Zero-energy scattering off a soft barrier

(a) In three dimensions H = −∇² + V (ħ²/2m = 1), with V = 12/r − 12 for r < 1 and V = 0 beyond. The regular zero-energy solution with ℓ = 0 has the radial part 1 − a/r outside. Enclose a.
(b) The regular zero-energy solution with ℓ = 1 has the radial part r(1 − a/r³) outside. The rest is as in (a).
(c) The regular zero-energy solution with ℓ = 2 has the radial part r²(1 − a/r⁵) outside. The rest is as in (a).

Bounds are rounded outwards (lower ones down, upper ones up). Gaps and percentages come from the rounded numbers as printed.

(a) Write that part as f. Then f + Kf = 1, where K takes each rⁿ in Vf to (n + 3 − rⁿ⁺²)/((n + 2)(n + 3)). K is positive for the product (f, g) = ∫Vfg r²dr, and a = (1, (1 + K)⁻¹1). The Born terms are mₖ = (1, Kᵏ1).

m₀ = (1, 1) = 6 − 4 = 2. As K ≥ 0, a ≤ 2.

K1 = 6 − 6r + 2r², so m₁ = (1, K1) = 36 − 48 + 24 − 24/5 = 36/5. Schwinger's a ≥ 2(1, g) − (g, (1 + K)g) with constant g gives a ≥ m₀²/(m₀ + m₁) = 2²/(46/5) = 10/23 > 0.43478.

m₂ = (K1, K1) = 216 − 432 + 396 − 1008/5 + 56 − 48/7 = 964/35. The same step on m₀ − a = (1, K(1 + K)⁻¹1) gives a ≤ m₀ − m₁²/(m₁ + m₂) = 2 − (36/5)²/(1216/35) = 193/380 < 0.50790.

K²1 = 26 − 36r + 24r² − 8r³ + 6r⁴/5, so m₃ = (K1, K²1) = 936 − 2112 + 2352 − 8112/5 + 3672/5 − 7584/35 + 192/5 − 16/5 = 3728/35. With g spanned by 1 and K1, the matrix of 1 + K is M = [[46/5, 1216/35], [1216/35, 4692/35]], and b = (m₀, m₁) gives a ≥ b·M⁻¹b = 10/23 + (−284/805)²/(16084/5635) = 9618/20105 > 0.47838.

m₄ = (K²1, K²1) = 4056 − 10192 + 13248 − 56256/5 + 33584/5 − 101088/35 + 888 − 2816/15 + 3096/125 − 432/275 = 11920616/28875. Now the matrix of K + K² is M = [[1216/35, 4692/35], [4692/35, 14996216/28875]], and b = (m₁, m₂) gives a ≤ m₀ − b·M⁻¹b = 2 − [567/380 + (−127/532)²/(4570991/2194500)] < 0.48054.

So 0.47838 ≤ a ≤ 0.48054, a gap of 0.45% of a itself. Numerically (uncertified) a ≈ 0.480115. On the same scale the lower bounds 0.43478 and 0.47838 miss it by 9.4% and 0.36%, and the upper bounds 2.00000, 0.50790 and 0.48054 by 317%, 5.8% and 0.089%. The partial sums of the Born series Σ(−1)ᵏmₖ are 2.00, −5.20, 22.3, −84.2 and 329, and it diverges, since its terms have begun to grow.

(b) Write that part as rf. Then f + Kf = 1, where K takes each rⁿ in Vf to ((n + 5)/3 − rⁿ⁺²)/((n + 2)(n + 5)). K is positive for the product (f, g) = (1/3)∫Vfg r⁴dr, and a = (1, (1 + K)⁻¹1).

m₀ = (1, 1) = 1 − 4/5 = 1/5. As K ≥ 0, a ≤ 1/5 = 0.2.

K1 = 2 − 3r + 6r²/5, so m₁ = (1, K1) = 2 − 4 + 14/5 − 24/35 = 4/35. Schwinger's a ≥ 2(1, g) − (g, (1 + K)g) with constant g gives a ≥ m₀²/(m₀ + m₁) = (1/5)²/(11/35) = 7/55 > 0.127272.

m₂ = (K1, K1) = 4 − 64/5 + 86/5 − 12 + 108/25 − 16/25 = 2/25. The same step on m₀ − a = (1, K(1 + K)⁻¹1) gives a ≤ m₀ − m₁²/(m₁ + m₂) = 1/5 − (4/35)²/(34/175) = 79/595 < 0.132774.

K²1 = 12/5 − 6r + 6r² − 14r³/5 + 18r⁴/35, so m₃ = (K1, K²1) = 24/5 − 96/5 + 868/25 − 6368/175 + 166/7 − 5024/525 + 276/125 − 432/1925 = 1726/28875. With g spanned by 1 and K1, the matrix of 1 + K is M = [[11/35, 34/175], [34/175, 4036/28875]], and b = (m₀, m₁) gives a ≥ b·M⁻¹b = 7/55 + (−18/1925)²/(568/28875) = 7201/54670 > 0.131717.

So 0.131717 ≤ a ≤ 0.132774, a gap of 0.80% of a itself. Numerically (uncertified) a ≈ 0.1317782. On the same scale the lower bounds 0.127272 and 0.131717 miss it by 3.4% and 0.046%, and the upper bounds 0.200000 and 0.132774 by 52% and 0.76%. The partial sums of the Born series Σ(−1)ᵏmₖ are 0.200, 0.0857, 0.166 and 0.106.

(c) Write that part as r²f. Then f + Kf = 1, where K takes each rⁿ in Vf to ((n + 7)/5 − rⁿ⁺²)/((n + 2)(n + 7)). K is positive for the product (f, g) = (1/5)∫Vfg r⁶dr, and a = (1, (1 + K)⁻¹1).

m₀ = (1, 1) = 2/5 − 12/35 = 2/35. As K ≥ 0, a ≤ 2/35 < 0.0571429.

K1 = 6/5 − 2r + 6r²/7, so m₁ = (1, K1) = 12/25 − 192/175 + 6/7 − 8/35 = 2/175. Schwinger's a ≥ 2(1, g) − (g, (1 + K)g) with constant g gives a ≥ m₀²/(m₀ + m₁) = (2/35)²/(12/175) = 1/21 > 0.0476190.

m₂ = (K1, K1) = 72/125 − 1872/875 + 114/35 − 1328/525 + 1224/1225 − 432/2695 = 622/202125. The same step on m₀ − a = (1, K(1 + K)⁻¹1) gives a ≤ m₀ − m₁²/(m₁ + m₂) = 2/35 − (2/175)²/(2932/202125) = 247/5131 < 0.0481388.

K²1 = 142/175 − 12r/5 + 96r²/35 − 10r³/7 + 2r⁴/7, so m₃ = (K1, K²1) = 1704/4375 − 57504/30625 + 4884/1225 − 29472/6125 + 21768/6125 − 864/539 + 20/49 − 144/3185 = 4072/4379375. With g spanned by 1 and K1, the matrix of 1 + K is M = [[12/175, 2932/202125], [2932/202125, 4786/1194375]], and b = (m₀, m₁) gives a ≥ b·M⁻¹b = 1/21 + (−16/24255)²/(341786/364188825) = 8217/170893 > 0.0480827.

So 0.0480827 ≤ a ≤ 0.0481388, a gap of 0.12% of a itself. Numerically (uncertified) a ≈ 0.04808516. On the same scale the lower bounds 0.0476190 and 0.0480827 miss it by 0.97% and 0.0051%, and the upper bounds 0.0571429 and 0.0481388 by 19% and 0.11%. The partial sums of the Born series Σ(−1)ᵏmₖ are 0.0571, 0.0457, 0.0488 and 0.0479.